An expectation value from energy bounds for a quadratic-plus-quartic potential in three dimensions

(a) A particle in three dimensions has H = −∇² + V with V = r⁴/4 + 9r² (ħ²/2m = 1). E₀ is its lowest energy. Enclose ⟨r⟩₀, the average in the eigenstate of energy E₀.
(b) As in (a), with V = 9r⁴ + 9r².

Bounds are rounded outwards (lower ones down, upper ones up). Gaps and percentages come from the rounded numbers as printed.

(a) The ground state has no node, so work among radial states. Here ∇²ψ = ψ″ + 2ψ′/r, with weight r².

If H + λO ≥ e, then E₀ + λ⟨O⟩₀ ≥ e. With an upper bound on E₀, each sign of λ bounds ⟨O⟩₀ from one side. Here O = r. Take ψ = (1 + 3r²/16)φ with φ = e^(−27r²/16), so that ψ′/φ = −81r³/128 − 3r. Averaging over the normalized φ², ⟨rⁿ⁺²⟩/⟨rⁿ⟩ = 4(n + 3)/27, so ⟨r²⟩ = 4/9, ⟨r⁴⟩ = 80/243, ⟨r⁶⟩ = 2240/6561 and ⟨r⁸⟩ = 8960/19683. Then
  norm = ⟨9r⁴/256 + 3r²/8 + 1⟩ = 5/432 + 1/6 + 1 = 509/432
  kinetic = ⟨6561r⁶/16384 + 243r⁴/64 + 9r²⟩ = 35/256 + 5/4 + 4 = 1379/256
  potential = ⟨9r⁸/1024 + 105r⁶/256 + 29r⁴/8 + 9r²⟩ = 35/8748 + 1225/8748 + 290/243 + 4 = 1297/243
and E₀ ≤ (1379/256 + 1297/243)/(509/432) < 9.102. That decimal is used below.

For real W(r), integrating ‖ψ′ + Wψ‖² by parts gives H = A†A + U, with A = d/dr + W and U = V + div W − W², where div W = W′ + 2W/r (it is enough to treat ψ that vanish near r = 0). As A†A ≥ 0, H ≥ inf U, and a number lies under U if the difference can be written with no negative term.

With λ = 2, V becomes r⁴/4 + 9r² + 2r. For W = 33r/10,
  div W = 99/10 and W² = 1089r²/100
  U = r⁴/4 − 189r²/100 + 2r + 99/10
  U − 79/8 = r⁴/4 − 189r²/100 + 2r + 1/40 = r(r − 8/5)²(r/4 + 4/5) + (3/100)(r − 4/5)² + 29/5000 ≥ 0
so H + 2O ≥ 79/8 = 9.875. Hence ⟨O⟩₀ ≥ (79/8 − 9.102)/2 = 773/2000 > 0.386.

With λ = −2, V becomes r⁴/4 + 9r² − 2r. For W = 19r²/100 + 269r/100,
  div W = 19r/25 + 807/100 and W² = 361r⁴/10000 + 5111r³/5000 + 72361r²/10000
  U = 2139r⁴/10000 − 5111r³/5000 + 17639r²/10000 − 31r/25 + 807/100
  U − 3883/500 = (r − 2/3)²[(15129/76000)(r − 76/41)² + 5637r²/380000] + r³/1000 + r²/1200 ≥ 0
so H − 2O ≥ 3883/500 = 7.766. Hence ⟨O⟩₀ ≤ (3883/500 − 9.102)/(−2) = 167/250 = 0.668.

So 0.386 ≤ ⟨r⟩₀ ≤ 0.668, a gap of 104% of the observable's standard deviation (0.271). Numerically (uncertified) ⟨r⟩₀ ≈ 0.6447. On the same scale the lower bound misses it by 95%, and the upper by 8.6%.

(b) Take ψ = (1 + 4r²/3)φ with φ = e^(−3r²), so that ψ′/φ = −8r³ − 10r/3. Averaging over the normalized φ², ⟨rⁿ⁺²⟩/⟨rⁿ⟩ = (n + 3)/12, so ⟨r²⟩ = 1/4, ⟨r⁴⟩ = 5/48, ⟨r⁶⟩ = 35/576 and ⟨r⁸⟩ = 35/768. Then
  norm = ⟨16r⁴/9 + 8r²/3 + 1⟩ = 5/27 + 2/3 + 1 = 50/27
  kinetic = ⟨64r⁶ + 160r⁴/3 + 100r²/9⟩ = 35/9 + 50/9 + 25/9 = 110/9
  potential = ⟨16r⁸ + 40r⁶ + 33r⁴ + 9r²⟩ = 35/48 + 175/72 + 55/16 + 9/4 = 637/72
and E₀ ≤ (110/9 + 637/72)/(50/27) = 4551/400 < 11.378. That decimal is used below.

With λ = 8, V becomes 9r⁴ + 9r² + 8r. For W = 17r²/20 + 81r/20 + 7/40,
  div W = 17r/5 + 243/20 + 7/(20r) and W² = 289r⁴/400 + 1377r³/200 + 167r²/10 + 567r/400 + 49/1600
  U = 3311r⁴/400 − 1377r³/200 − 77r²/10 + 3993r/400 + 19391/1600 + 7/(20r)
  r(U − 463/30) = 3311r⁵/400 − 1377r⁴/200 − 77r³/10 + 3993r²/400 − 15907r/4800 + 7/20 = (r − 1/4)²[(r − 3/4)²(3311r/400 + 917/100) + (1/2)(r − 1/2)² + 27r/3200 + 17/1280] + (1/16)(r − 11/20)² + 737r/307200 + 7/102400 ≥ 0
so H + 8O ≥ 463/30 > 15.433. Hence ⟨O⟩₀ ≥ (463/30 − 11.378)/8 = 6083/12000 > 0.506.

With λ = −8, V becomes 9r⁴ + 9r² − 8r. For W = 31r²/16 + 9r/4,
  div W = 31r/4 + 27/4 and W² = 961r⁴/256 + 279r³/32 + 81r²/16
  U = 1343r⁴/256 − 279r³/32 + 63r²/16 − r/4 + 27/4
  U − 337/50 = (r − 4/5)²[(2025/1024)(r − 4/45)² + 3347r²/1024] + 17r³/640 + 3r²/1600 ≥ 0
so H − 8O ≥ 337/50 = 6.74. Hence ⟨O⟩₀ ≤ (337/50 − 11.378)/(−8) = 2319/4000 < 0.580.

So 0.506 ≤ ⟨r⟩₀ ≤ 0.580, a gap of 33% of the observable's standard deviation (0.221). Numerically (uncertified) ⟨r⟩₀ ≈ 0.5445. On the same scale the lower bound misses it by 17%, and the upper by 16%.